Four strictly correlated electrons in a Gaussian dot with a Gaussian core

In the continuous plane, four electrons have a density ρ that is the sum of a part ∝ exp(−r²), holding 1, and a part ∝ exp(−r²/9), holding 3. Pairs at distance d repel with w = 1/d. V is the least mean repulsion of any plan, a joint distribution of the 4 positions with density ρ.

Bounds on V are rounded outwards (lower ones down, upper ones up), and percentages come from the printed numbers.

A first bound uses only ∫r²ρ = 1·1 + 3·9 = 28. As Σ_{i<j} d² = 4Σ|r_i|² − |Σr_i|², the mean d² of the 6 pairs is at most (2/3)·28 ≈ 18.7, and since w is falling and convex in d², V is at least 6 times w at that d²: V ≥ 1.38.

Upper bounds. The mean number N(r) within r is 1, 2, … at r = 1.04, 1.94, 3.14. Cut ρ into 1600 thin annuli of equal weight, deal them into 400 equally likely configurations, optimize each one's angles and rotate it at random. Placing electrons at N(r) = t, 1 + t, 2 + t, … for 0 < t < 1 gives V ≤ 1.853308, the zigzag t, 2 − t, 2 + t, 4 − t gives 1.805116, and annealing the deal gives 1.799239 (2 s).

Lower bounds. Suppose w ≥ g = u(r) + u(r′) + Σ_{l≤L} K_l(r, r′) cos lθ at all radii and mutual angles θ, where each kernel K_l is positive semidefinite. Summed over all pairs and self-pairs, its term is a sum of squared multipole moments, which average at least those of ρ (zero for l > 0). So V ≥ 3∫ρu + ½∬ρρK₀ − ½Σ∫ρK_l(r, r). A semidefinite program finds g in 18 radial splines, and interval arithmetic checks it everywhere, lowering it slightly where needed. Gaps to the best plan are relative to its repulsion:
L | unknowns | V ≥ | gap | time | g at r = r′ = 1.9
0 | 171 | 1.587969 | 12% | 2 s | 0.263
1 | 342 | 1.798393 | 0.047% | 3 s | 0.361 + 0.116 cos θ
2 | 513 | 1.798950 | 0.016% | 6 s | 0.369 + 0.126 cos θ + 0.006 cos 2θ
3 | 684 | 1.798967 | 0.015% | 8 s | 0.369 + 0.126 cos θ + 0.006 cos 2θ
Terms of g under 0.0005 in size are left out.

So 1.798967 ≤ V ≤ 1.799239. What follows is uncertified.

The bound's derivative approximates the Kantorovich potential v = δV/δρ; a trap −v would balance the repulsion. The last three columns are averages over the best plan, for an electron at r and for the count within r:
r | N(r) | ρ | v − v(4.9) | r² × outward force | distance to nearest neighbour | count's variance
0.4 | 0.20 | 0.38 | 1.00 | 0.03 | 2.1 | 0.16
0.74 | 0.60 | 0.28 | 0.925 | 0.15 | 2.0 | 0.24
1 | 0.95 | 0.21 | 0.847 | 0.31 | 2.0 | 0.09
1.4 | 1.45 | 0.13 | 0.717 | 0.64 | 2.0 | 0.25
1.7 | 1.77 | 0.095 | 0.620 | 0.92 | 2.2 | 0.20
2.2 | 2.24 | 0.064 | 0.472 | 1.33 | 2.4 | 0.25
2.6 | 2.58 | 0.050 | 0.370 | 1.60 | 2.7 | 0.24
3.1 | 2.97 | 0.036 | 0.262 | 1.88 | 3.1 | 0.17
3.8 | 3.40 | 0.021 | 0.140 | 2.19 | 3.6 | 0.24
4.9 | 3.79 | 0.0074 | 0 | 2.55 | 4.4 | 0.16

How closely the rounded series for g follow w at r = r′ = 1.9:
θ | w | L = 1 | L = 2 | L = 3
15° | 2.016 | 0.473 | 0.496 | 0.496
30° | 1.017 | 0.461 | 0.481 | 0.481
45° | 0.688 | 0.443 | 0.458 | 0.458
60° | 0.526 | 0.419 | 0.429 | 0.429
75° | 0.432 | 0.391 | 0.396 | 0.396
90° | 0.372 | 0.361 | 0.363 | 0.363
105° | 0.332 | 0.331 | 0.331 | 0.331
120° | 0.304 | 0.303 | 0.303 | 0.303
150° | 0.272 | 0.261 | 0.263 | 0.263
180° | 0.263 | 0.245 | 0.249 | 0.249

Each program's dual is a relaxed pair distribution. In any plan 4 + 2⟨Σ_{i<j} cos lθ⟩ is a mean square, but these distributions need to keep it nonnegative only for l ≤ L:
l | L = 1 | L = 2 | L = 3 | plan
1 | 0.5 | 0.4 | 0.5 | 0.5
2 | −0.4 | 0.5 | 0.5 | 0.5
3 | 8 | 6 | 6 | 6
4 | 6 | 6 | 5 | 5
5 | 1.3 | 0.9 | 1.8 | 1.5
6 | 6 | 7 | 3 | 4

Some of the plan's configurations, as radii and angles from the outermost, with their repulsion before rounding:
3.2 at 0°, 2.7 at 131°, 1.9 at 245°, 0.28 at 51°: repulsion 1.83
3.3 at 0°, 3.1 at 146°, 1.5 at 253°, 0.50 at 70°: repulsion 1.81
3.7 at 0°, 3.0 at 157°, 1.3 at 260°, 0.67 at 70°: repulsion 1.80
3.9 at 0°, 2.9 at 168°, 1.2 at 268°, 0.82 at 75°: repulsion 1.79
3.6 at 0°, 3.2 at 180°, 0.98 at 272°, 0.97 at 88°: repulsion 1.79